Weighted clusters for the spin-1/2 Heisenberg model on a 1/3-depleted body-centred cubic lattice, J = (1, 0.6, 0.4, 0.5)

Spins 1/2 sit on an infinite body-centred cubic lattice with 1/3 of its sites removed. Its 3D cell has six sites (A, B1, B2, C1, C2, D), and C1(−1,0,0) is C1 shifted by (−1,0,0) cells. Each cell's 16 bonds form four symmetry classes:
class 1, J₁ = 1: B1–C1, B1–C1(−1,0,0), B2–C2, B2–C2(−1,0,0) (making chains)
class 2, J₂ = 0.6: A–C1(0,−1,0), A–C1(−1,−1,0), A–C2(0,0,−1), A–C2(−1,0,−1) (making one-dimensional strands)
class 3, J₃ = 0.4: A–B1, A–B1(1,0,0), A–B2, A–B2(−1,0,0) (making one-dimensional strands)
class 4, J₄ = 0.5: B1–D, B1–D(−1,0,0), B2–D, B2–D(1,0,0) (making one-dimensional strands)
H = Σ J Sᵢ·Sⱼ counts each bond once, with ħ = 1. Bound the ground-state energy per site, e.

Bounds are rounded outwards (lower ones down, upper ones up). Unless stated otherwise, gaps and percentages come from the printed numbers.

Let c₁, c₂, c₃, c₄ be the means of ⟨S·S⟩ over each class. Then e = (2/3)c₁ + 0.4 c₂ + (4/15)c₃ + (1/3)c₄. Adding angular momenta shows 4c₂ ≥ −3/2 on a four-arm star (A, C1(0,−1,0), C2(0,0,−1), C1(−1,−1,0), C2(−1,0,−1)), 2c₁ + 2c₄ ≥ −3/2 on a four-arm star (B1, C1, D, C1(−1,0,0), D(−1,0,0)), 2c₁ + 2c₂ ≥ −3/2 on a four-arm star (C1, B1, A(0,1,0), B1(1,0,0), A(1,1,0)) and 2c₁ + 2c₃ + 2c₄ ≥ −2 on a six-arm star (B1, A, C1, D, A(−1,0,0), C1(−1,0,0), D(−1,0,0)). Multiplying by 1/60, 1/30, 1/6 and 2/15 and summing gives e ≥ −0.5917.

Any state bounds e from above. These repeat a unit along the given cell vectors, perhaps with commuting or disjoint gates on top, so that interval arithmetic can evaluate them on the infinite lattice.
optimized unit | repeated by | e ≤
twelve unentangled spins | (1,1,−1) (1,0,0) (0,1,1) | −0.4166
twelve spins with 32 commuting gates exp(−iθSᶻSᶻ), one a bond, in local axes | (1,1,−1) (1,0,0) (0,1,1) | −0.5127
two 12-site clusters | (2,1,−1) (2,0,0) (0,1,1) | −0.4879
two 12-site clusters joined by four 4-site, two 3-site and one 2-site gate | (2,1,−1) (2,0,0) (0,1,1) | −0.5143

For Anderson's cluster bound, spread one cell's total couplings, 4 for c₁, 2.4 for c₂, 1.6 for c₃ and 2 for c₄, over the matching terms in a cluster, to make an operator W. Averaged over its symmetry copies, ⟨W⟩ = 6e in the ground state, so e ≥ λ/6 for its lowest eigenvalue λ. The weights can be tuned, and other terms added with weights that cancel over equivalent places, since neither changes that average. These are five of 38 clusters tried with tuned weights, each the best trade-off of bound and simplicity in its size range, except IV, picked as a weaker contrast:
I, a square with four of its 14 neighbours: A, C1(0,−1,0), B1(0,−1,0), C1(−1,−1,0), B2, B2(−1,0,0), D(0,−1,0), D(−1,−1,0)
II, B1 with its six neighbours and three further sites: B1, A, A(−1,0,0), B2(−1,0,0), C1, C1(−1,0,0), A(0,1,0), D, D(−1,0,0), C1(−1,−1,0)
III, a class-1 bond with its eight neighbours and three further sites: B1, C1, B1(1,0,0), D, A, C1(−1,0,0), A(0,1,0), D(−1,0,0), A(−1,0,0), B2(−1,0,0), A(1,1,0), B2(0,1,0), C2(−1,0,−1)
IV, a square with eight of its twelve neighbours and one further site: A, B1, D, B2(−1,0,0), A(−1,0,0), D(−1,0,0), B2, B1(1,0,0), A(1,0,0), C1(−1,−1,0), C2(−1,0,−1), C1, C2(−1,0,0)
V, D with its four neighbours and eleven further sites: D, B1, B2, B1(1,0,0), B2(−1,0,0), A, C1, C2(−1,0,0), D(1,0,0), D(−1,0,0), A(1,0,0), A(−1,0,0), A(0,1,0), A(0,0,1), A(1,1,0), A(−1,0,1)

The table has certified lower bounds on e, with the number of free weights in brackets. The gap is from a row's best bound to the best trial state's energy, relative to that energy's magnitude, 0.5143.
cluster | sites | bonds by class | equal weights | tuned weights | added pair terms | added four-site terms | gap | seconds
I | 8 | 2+2+2+2 | −0.6294 | none free | none free | none free | 22% | <0.1
II | 10 | 2+4+4+4 | −0.6637 | −0.6145 (3) | none free | −0.6144 (11) | 19% | 0.2
III | 13 | 3+5+7+5 | −0.6435 | −0.5784 (16) | −0.5732 (35) | not run | 11% | 18
IV | 13 | 4+4+8+6 | −0.6727 | −0.6678 (7) | −0.6529 (16) | not run | 27% | 2
V | 16 | 4+4+8+8 | −0.5922 | −0.5918 (2) | −0.5906 (7) | not run | 15% | 17
On III, tuned weights close 50% of the gap from −0.6435 and added pair terms 4.0%. The 10 sites of II beat the 13 of IV by 0.0385.

Number the sites of V from 1 to 16. Each row's terms share its weight evenly.
for | terms | equal weight | mean in a ground state of that W | tuned weight
c₁ | 2–7, 3–8, 4–7, 5–8 | 4 | −0.392 | 4
c₂ | 7–13, 7–15, 8–14, 8–16 | 2.4 | −0.348 | 2.4
c₃ | 2–6, 3–6, 4–6, 5–6 | 0.8 | −0.304 | 0.9
c₃ | 2–12, 3–11, 4–11, 5–12 | 0.8 | −0.316 | 0.7
c₄ | 1–2, 1–3, 1–4, 1–5 | 1 | −0.315 | 1.1
c₄ | 2–10, 3–9, 4–9, 5–10 | 1 | −0.339 | 0.9
Equal weights let c₄ be −0.339 on 2–10 but −0.315 on the equivalent 1–2. Tuning gives these two terms the weights 0.23 and 0.28, and both means become −0.324 in a mixture of the tuned W's lowest states. For total Sᶻ = 0, 1, 2, 3, 4, W's lowest levels are −3.5510, −3.5096, −3.4216, −3.2679, −3.0206, and no other sector goes below the least of them. With these rounded weights, interval Cholesky factorization proves W ≥ −3.5510, so e ≥ −0.5919. The table's −0.5918 comes from a separate certificate, with the weights tuned to seven decimals.

That optimum still tells apart operators that the lattice makes equivalent. Added terms equalize the sets (a) and (b) in turn, each the best of up to four tried, using two of the five further free weights.
set | added terms | mean just before its turn | weight
(a) | S·S on 1–13, 1–14, 1–15, 1–16 | −0.268 | 0.2
(a) | S·S on 9–14, 9–15, 10–13, 10–16 | −0.314 | −0.2
(b) | S·S on 6–13, 6–14, 6–15, 6–16 | −0.285 | 0.1
(b) | S·S on 11–14, 11–15, 12–13, 12–16 | −0.318 | −0.1
The six earlier weights are now 4, 2.4, 1, 0.6, 1.3, 0.7. With this rounding, W ≥ −3.5446, so e ≥ −0.5908, a gain of 0.0011. With unrounded weights, the two steps bring 67% and 33% of the gain. The table's −0.5906 comes from a separate certificate, with all seven free weights tuned to seven decimals.

The best lower bound is the table's entry for III with added pair terms, whose certificate isn't printed. So −0.5732 ≤ e ≤ −0.5143, which is 0.0977 to 0.1566 below the unentangled state's −0.4166. Quantum Monte Carlo on 960 sites at temperature 1/40 gives an uncertified −0.5268 ± 0.0001, 79% of the way from the lower bound to the upper.
uncertified mean | optimum of cluster III | best trial state | difference × coefficient in e
c₁ | −0.3572 | −0.3703 | −0.0087
c₂ | −0.3769 | −0.2979 | 0.0316
c₃ | −0.2795 | −0.1944 | 0.0227
c₄ | −0.3292 | −0.2894 | 0.0133
The last column adds up to 0.0589, which is cluster III's gap.

Retuning cluster III, without added terms, at other values of J₃ gives these bounds, beside its uncertified means:
J₃ | e ≥ | c₁ | c₂ | c₃ | c₄
−0.2 | −0.5372 | −0.37 | −0.37 | 0.19 | −0.35
0 | −0.5194 | −0.37 | −0.37 | 0.0002 | −0.37
0.2 | −0.5427 | −0.36 | −0.38 | −0.24 | −0.35
0.6 | −0.6188 | −0.35 | −0.39 | −0.32 | −0.32
0.8 | −0.6621 | −0.34 | −0.39 | −0.33 | −0.31
1.2 | −0.7537 | −0.33 | −0.39 | −0.35 | −0.29
Used as a trial state at another J₃, the original ground state has energy e + ((2/3)c₃)(J₃ − 0.4), which can't be below that row's bound. Since e ≤ −0.5143, J₃ = 1.2 gives c₃ ≥ (−0.7537 + 0.5143)/(8/15) ≥ −0.449 and J₃ = 0 gives c₃ ≤ (−0.5194 + 0.5143)/(−4/15) ≤ 0.020.